Is the ground state in a magnetic field rotationally symmetric?

(a) A particle in the plane has H = −∇² − BL + B²r²/4 + v, with L its angular momentum, B = 2 and v = 2r⁴ + 1/r. Let E(m) be its lowest energy with L = m. Without a field the ground state has m = 0. Prove or refute that it still has.
(b) As in (a), with v = 4r⁴ + 1/r.

Bounds are rounded outwards (lower ones down, upper ones up). Differences and percentages come from the rounded numbers as printed.

(a) For ψ = rᵐe^(imθ)f(r) with m ≥ 0, f is a radial function in 2m + 2 dimensions with V = v + B²r²/4 − mB, and E(−m) = E(m) + 2mB.

For m = 0, V = 2r⁴ + r² + 1/r. The state ψ = e^(−a²r²/2) has ⟨rⁿ⁺²⟩/⟨rⁿ⟩ = (n + 2)/(2a²) and ⟨r⟩ = √π/(2a), and kinetic energy a². So ⟨H⟩ = a² + 4/a⁴ + 1/a² + √π·a, which has a minimum near a = 1.34, and a = 4/3 gives E(0) ≤ 16/9 + 81/64 + 9/16 + 4√π/3 = 2077/576 + 4√π/3 < 5.97.

For m = 1, V = 2r⁴ + r² − 2 + 1/r. For real W(r), integrating ‖f′ + Wf‖² by parts gives H = A†A + U, with A = d/dr + W and U = V + div W − W², where div W = W′ + 3W/r (it is enough to treat f that vanish near r = 0). As A†A ≥ 0, E(1) ≥ inf U, and a number lies under U if the difference can be written with no negative term. With W = br² + ar, U = (2 − b²)r⁴ − 2abr³ + (1 − a²)r² + 5br + 4a − 2 + 1/r, and inf U is largest near a = 1.22 and b = 0.979. For W = 19r²/20 + 5r/4,
  div W = 19r/4 + 5 and W² = 361r⁴/400 + 19r³/8 + 25r²/16
  U = 439r⁴/400 − 19r³/8 − 9r²/16 + 19r/4 + 3 + 1/r
  r(U − 103/15) = 439r⁵/400 − 19r⁴/8 − 9r³/16 + 19r²/4 − 58r/15 + 1 = (r − 6/5)²[(r − 2/3)²(439r/400 + 25/16) + 959r²/6000 + 61r/900] + 583r³/90000 + 448r²/28125 ≥ 0
so E(1) ≥ 103/15 > 6.86.

With the same W, each further unit of m adds 2W/r − B = 19r/10 + 1/2 to U. So the bound holds for every m ≥ 1, and the claim is true here.

Uncertified, the levels for m = 0 to 2 are 5.683, 6.976 and 9.477. The proved E(1) − E(0) ≥ 6.86 − 5.97 = 0.89 is 69% of the numerical difference.

(b) For m = 0, V = 4r⁴ + r² + 1/r. The state ψ = e^(−a²r²/2) has ⟨rⁿ⁺²⟩/⟨rⁿ⟩ = (n + 2)/(2a²) and ⟨r⟩ = √π/(2a), and kinetic energy a². So ⟨H⟩ = a² + 8/a⁴ + 1/a² + √π·a, which has a minimum near a = 1.50, and a = 3/2 gives E(0) ≤ 9/4 + 128/81 + 4/9 + 3√π/2 = 1385/324 + 3√π/2 < 6.94.

For m = 1, V = 4r⁴ + r² − 2 + 1/r. With W = ar, U = 4r⁴ + (1 − a²)r² + 4a − 2 + 1/r, and inf U is largest near a = 2.56. For W = 5r/2,
  div W = 10 and W² = 25r²/4
  U = 4r⁴ − 21r²/4 + 8 + 1/r
  r(U − 37/5) = 4r⁵ − 21r³/4 + 3r/5 + 1 = r(r − 7/8)²(4r² + 7r + 63/16) + (49/32)(r − 4/5)² + 181r/5120 + 1/50 ≥ 0
so E(1) ≥ 37/5 = 7.4.

With the same W, each further unit of m adds 2W/r − B = 3 to U. So the bound holds for every m ≥ 1, and the claim is true here.

Uncertified, the levels for m = 0 to 2 are 6.608, 8.718 and 12.283. The proved E(1) − E(0) ≥ 7.4 − 6.94 = 0.46 is 22% of the numerical difference.